How much do the electrons of Lr²⁺ repel?

The lawrencium ion Lr²⁺ has 101 electrons and a fixed nucleus, with H = Σᵢ(−½∇ᵢ² − 103/rᵢ) + W (continuum, nonrelativistic, atomic units), where W sums 1/rᵢⱼ over 5050 pairs. Bound ⟨W⟩ and ⟨Σ1/rᵢ⟩ in an exact ground state, of energy E.

Bounds are rounded outwards (lower ones down, upper ones up). The gap and percentages come from the printed numbers.

The Hartree–Fock determinant [Rn] 5f¹⁴ 6d ²D gives E ≤ −33557. So for any number t, a lower bound L on H + tW gives, in the ground state, t⟨W⟩ ≥ L − E ≥ L + 33557. Smearing the 101 electrons to Gaussians of width s lowers their repulsion, and their difference from a screening charge (charges q shaped like exp(−r²/a²)) has a positive Coulomb energy. Dropping that square gives Onsager's inequality W ≥ Σᵢu(rᵢ) − D, with u(r) = maxₛ[Σq erf(r/√(a² + s²))/r − 1/(√(2π)s)] and D = ΣΣqq′/√(π(a² + a′²)). That leaves independent electrons, whose lowest levels we add up. At t = 0, (q, a) = (3.6, 0.02), (15.7, 0.075), (38.4, 0.23), (41.1, 0.73) gives D ≤ 12907.34 (the unrounded sum of self-energies near 259, 1311, 2558, 923 and cross terms near 822, 676, 229, 2812, 992, 2327). At a few radii, with one term for each Gaussian and the smeared electron's self-energy last, adding the terms as rounded:

r | best s | u(r) | screened charge 103 − ru
0.01 | 0.011 | 167 + 232 + 188 + 64 − 36 = 615 | 96.9
0.03 | 0.016 | 108 + 220 + 187 + 63 − 25 = 553 | 86.4
0.1 | 0.034 | 36.0 + 143.5 + 175.5 + 63.1 − 11.7 = 406.4 | 62.4
0.3 | 0.081 | 12.0 + 52.3 + 117.5 + 59.8 − 4.9 = 236.7 | 32.0
1 | 0.27 | 3.60 + 15.70 + 38.40 + 38.26 − 1.48 = 94.48 | 8.5
3 | 1.2 | 1.20 + 5.23 + 12.79 + 13.67 − 0.33 = 32.56 | 5.3

Lower bounds on the filled levels of −½∇² − 103/r + u are 1s² −4704.33, 2s² −841.51, 2p⁶ −819.58, 3s² −222.93, 3p⁶ −211.36, 3d¹⁰ −189.10, 4s² −60.80, 4p⁶ −55.14, 4d¹⁰ −44.37, 4f¹⁴ −29.32, 5s² −14.60, 5p⁶ −12.20, 5d¹⁰ −7.85, 6s² −3.17, 5f¹⁴ −2.52, 6p⁶ −2.52, 6d −1.57, so E ≥ −21160.01 − 12907.34 ≥ −34068. That gap, 511 or 1.5% of the upper bound's size, gets divided by t, so t can't be small, while a large t distorts the atom.

The ground state's kinetic energy is |E| (virial theorem), so rescaling it gives the sharper 2|E| − t⟨W⟩ ≤ 2√(|E||L|). As |E| − √(|E||L|) grows with |E| here, 33557 may stand for |E|. The table shows both versions.

t | L | ⟨W⟩, plain | ⟨W⟩, rescaled
−1 | −51136 | ≤ 17579 | ≤ 15735
−0.7 | −45080 | ≤ 16462 | ≤ 15249
−0.5 | −41461 | ≤ 15808 | ≤ 14973
−0.3 | −38193 | ≤ 15454 | ≤ 14954
−0.2 | −36714 | ≤ 15785 | ≤ 15431
−0.15 | −36017 | ≤ 16400 | ≤ 16110
−0.07 | −34950 | ≤ 19900 | ≤ 19698
0.07 | −33242 | ≥ 4500 | ≥ 4510
0.15 | −32385 | ≥ 7813 | ≥ 7882
0.2 | −31888 | ≥ 8345 | ≥ 8451
0.3 | −30963 | ≥ 8646 | ≥ 8820
0.5 | −29372 | ≥ 8370 | ≥ 8648
0.7 | −28128 | ≥ 7755 | ≥ 8097

At t = −0.3, with u and D multiplied by 0.7, (q, a) = (2.6, 0.017), (11, 0.056), (31.4, 0.16), (55.5, 0.42) gives 0.7D ≤ 11351.43 (the unrounded sum of self-energies near 111, 603, 1721, 2048 and cross terms near 386, 401, 271, 1609, 1138, 3063) and, per electron, the lower bounds 1s² −4837.47, 2s² −944.68, 2p⁶ −928.15, 3s² −296.68, 3p⁶ −287.60, 3d¹⁰ −270.21, 4s² −112.84, 4p⁶ −107.91, 4d¹⁰ −98.47, 4f¹⁴ −85.12, 5s² −51.48, 5p⁶ −48.99, 5d¹⁰ −44.26, 5f¹⁴ −37.76, 5g⁹ −29.94, so H + tW ≥ −26841.38 − 11351.43 ≥ −38193. Hence ⟨W⟩ ≤ 2(33557 − √(33557 × 38193))/(−0.3) ≤ 14954.

At t = 0.3, with u and D multiplied by 1.3, (q, a) = (4.1, 0.022), (16.3, 0.082), (37, 0.27), (22.9, 0.9) gives 1.3D ≤ 12201.46 (the unrounded sum of self-energies near 396, 1680, 2630, 302 and cross terms near 1155, 821, 153, 3135, 606, 1323) and, per electron, the lower bounds 1s² −4612.08, 2s² −777.08, 2p⁶ −749.94, 3s² −184.22, 3p⁶ −170.80, 3d¹⁰ −145.07, 4s² −39.38, 4p⁶ −33.45, 4d¹⁰ −22.36, 4f¹⁴ −7.38, 5s² −5.38, 5p⁶ −3.38, 5d¹⁰ −0.19, 23 at the edge of the continuum −0.01, so H + tW ≥ −18761.45 − 12201.46 ≥ −30963. Hence ⟨W⟩ ≥ 2(33557 − √(33557 × 30963))/0.3 ≥ 8820.

So 8820 ≤ ⟨W⟩ ≤ 14954, around the determinant's 12501. The width is 49% of that value and 12 times the energy gap, and rescaling removed 9.9% of the plain interval. The virial theorem also gives 103⟨Σ1/rᵢ⟩ = ⟨W⟩ + 2|E|, so ⟨Σ1/rᵢ⟩ is between (8820 + 67114)/103 ≥ 737 and (14954 + 68136)/103 ≤ 807. The determinant has 2 × 102.4 + 2 × 24.4 + 6 × 24.5 + 2 × 9.7 + 6 × 9.7 + 10 × 9.7 + 2 × 4.5 + 6 × 4.4 + 10 × 4.3 + 14 × 4.1 + 2 × 2.2 + 6 × 2.1 + 10 × 1.9 + 14 × 1.4 + 2 × 0.9 + 6 × 0.8 + 1 × 0.5 ≈ 774, subshell by subshell. The ratio of repulsion to nuclear attraction, ⟨W⟩/(⟨W⟩ + 2|E|), lies between 0.114 and 0.183.